Concavity between exact solutions for a sextic potential in three dimensions

(a) A particle in three dimensions has H = −∇² + V with V = 9r⁶ + 12r⁴ − 32r² (ħ²/2m = 1). E₀ is its lowest energy. Enclose E₀ using nearby potentials whose lowest states are known in closed form.
(b) A particle in three dimensions has H = −∇² + V with V = 9r⁶ + 12r⁴ − 44r² (ħ²/2m = 1). E₀ is its lowest energy with angular momentum ℓ = 2. The rest is as in (a).

Bounds, including those on roots, are rounded outwards (lower ones down, upper ones up). Gaps and percentages come from the rounded numbers as printed.

(a) The ground state has no node, so work among radial states. Here ∇²ψ = ψ″ + 2ψ′/r, with weight r².

Let λ be the coefficient of r² in V, here −32. The lowest level E(λ) is a minimum of linear functions, so it is concave. With φ = e^(−3r⁴/4 − r²),
  Hφ = [(λ + 11)r² + 6]φ
  H(r²φ) = [(λ + 23)r⁴ + 14r² − 6]φ
  H(r⁴φ) = [(λ + 35)r⁶ + 22r⁴ − 20r²]φ
  H(r⁶φ) = [(λ + 47)r⁸ + 30r⁶ − 42r⁴]φ
At λ = −12N − 11, H keeps polynomials of degree N in r², times φ. The N + 1 eigenfunctions so found have at most N nodes, so they are the lowest.

N = 0, λ = −11: E = 6.

N = 1, λ = −23: the matrix [[6, −6], [−12, 14]] has the characteristic polynomial E² − 20E + 12, with lowest root 10 − 2√22, between 0.6191 and 0.6192.

N = 2, λ = −35: the matrix [[6, −6, 0], [−24, 14, −20], [0, −12, 22]] has the characteristic polynomial E³ − 42E² + 140E + 2760, with lowest root between −6.2503 and −6.2502.

N = 3, λ = −47: the matrix [[6, −6, 0, 0], [−36, 14, −20, 0], [0, −24, 22, −42], [0, 0, −12, 30]] has the characteristic polynomial E⁴ − 72E³ + 584E² + 21024E − 106992, with lowest root between −14.9542 and −14.9541.

The chord from N = 1 to 2 lies under the curve, so E₀ ≥ (1/4)(0.6191) + (3/4)(−6.2503) ≥ −4.533. The chord from N = 3 to 2, continued, lies over it: E₀ ≤ (5/4)(−6.2502) − (1/4)(−14.9542) ≤ −4.0742. The chord from N = 0 to 1, continued, lies over it: E₀ ≤ (7/4)(0.6192) − (3/4)(6) ≤ −3.4164.

A rough trial state does no better. Take ψ = (1 + 7r²)φ with φ = e^(−21r²/8), so that ψ′/φ = 35r/4 − 147r³/4. Averaging over the normalized φ², ⟨rⁿ⁺²⟩/⟨rⁿ⟩ = 2(n + 3)/21, so ⟨r²⟩ = 2/7, ⟨r⁴⟩ = 20/147, ⟨r⁶⟩ = 40/441, ⟨r⁸⟩ = 80/1029 and ⟨r¹⁰⟩ = 1760/21609. Then
  norm = ⟨49r⁴ + 14r² + 1⟩ = 20/3 + 4 + 1 = 35/3
  kinetic = ⟨21609r⁶/16 − 5145r⁴/8 + 1225r²/16⟩ = 245/2 − 175/2 + 175/8 = 455/8
  potential = ⟨441r¹⁰ + 714r⁸ − 1391r⁶ − 436r⁴ − 32r²⟩ = 1760/49 + 2720/49 − 55640/441 − 8720/147 − 64/7 = −45512/441
and E₀ ≤ (455/8 − 45512/441)/(35/3) < −3.9708.

So −4.5330 ≤ E₀ ≤ −4.0742, a gap of 5.0% of the zero-point energy (9.09). Numerically (uncertified) E₀ ≈ −4.37117. On the same scale the lower bound misses it by 1.8%, and the upper bounds −4.0742, −3.4164 and −3.9708 by 3.3%, 11% and 4.4%.

(b) Writing ψ = r²Yf(r), with Y a spherical harmonic, makes f a radial function in 7 dimensions, with ∇²f = f″ + 6f′/r and weight r⁶.

Let λ be the coefficient of r² in V, here −44. With φ = e^(−3r⁴/4 − r²),
  Hφ = [(λ + 23)r² + 14]φ
  H(r²φ) = [(λ + 35)r⁴ + 22r² − 14]φ
  H(r⁴φ) = [(λ + 47)r⁶ + 30r⁴ − 36r²]φ
  H(r⁶φ) = [(λ + 59)r⁸ + 38r⁶ − 66r⁴]φ
At λ = −12N − 23, H keeps polynomials of degree N in r², times φ.

N = 0, λ = −23: E = 14.

N = 1, λ = −35: the matrix [[14, −14], [−12, 22]] has the characteristic polynomial E² − 36E + 140, with lowest root 18 − 2√46, between 4.4353 and 4.4354.

N = 2, λ = −47: the matrix [[14, −14, 0], [−24, 22, −36], [0, −12, 30]] has the characteristic polynomial E³ − 66E² + 620E + 6888, with lowest root between −6.3713 and −6.3712.

N = 3, λ = −59: the matrix [[14, −14, 0, 0], [−36, 22, −36, 0], [0, −24, 30, −66], [0, 0, −12, 38]] has the characteristic polynomial E⁴ − 104E³ + 1736E² + 45728E − 527856, with lowest root between −18.5269 and −18.5268.

The chord from N = 1 to 2 lies under the curve, so E₀ ≥ (1/4)(4.4353) + (3/4)(−6.3713) ≥ −3.6697. The chord from N = 3 to 2, continued, lies over it: E₀ ≤ (5/4)(−6.3712) − (1/4)(−18.5269) ≤ −3.3322. The chord from N = 0 to 1, continued, lies over it: E₀ ≤ (7/4)(4.4354) − (3/4)(14) ≤ −2.738.

A rough trial state does no better. Take f = φ = r² e^(−3r²), so that f′/φ = 2/r − 6r. Averaging over the normalized φ², ⟨rⁿ⁺²⟩/⟨rⁿ⟩ = (n + 11)/12, so ⟨1/r²⟩ = 4/3, ⟨r²⟩ = 11/12, ⟨r⁴⟩ = 143/144 and ⟨r⁶⟩ = 715/576. Then
  kinetic = ⟨36r² − 24 + 4/r²⟩ = 33 − 24 + 16/3 = 43/3
  potential = ⟨9r⁶ + 12r⁴ − 44r²⟩ = 715/64 + 143/12 − 121/3 = −3311/192
and E₀ ≤ 43/3 − 3311/192 = −559/192 < −2.9114.

So −3.6697 ≤ E₀ ≤ −3.3322, a gap of 1.7% of the height above the bottom of the well (19.8). Numerically (uncertified) E₀ ≈ −3.54647. On the same scale the lower bound misses it by 0.62%, and the upper bounds −3.3322, −2.7380 and −2.9114 by 1.1%, 4.1% and 3.2%.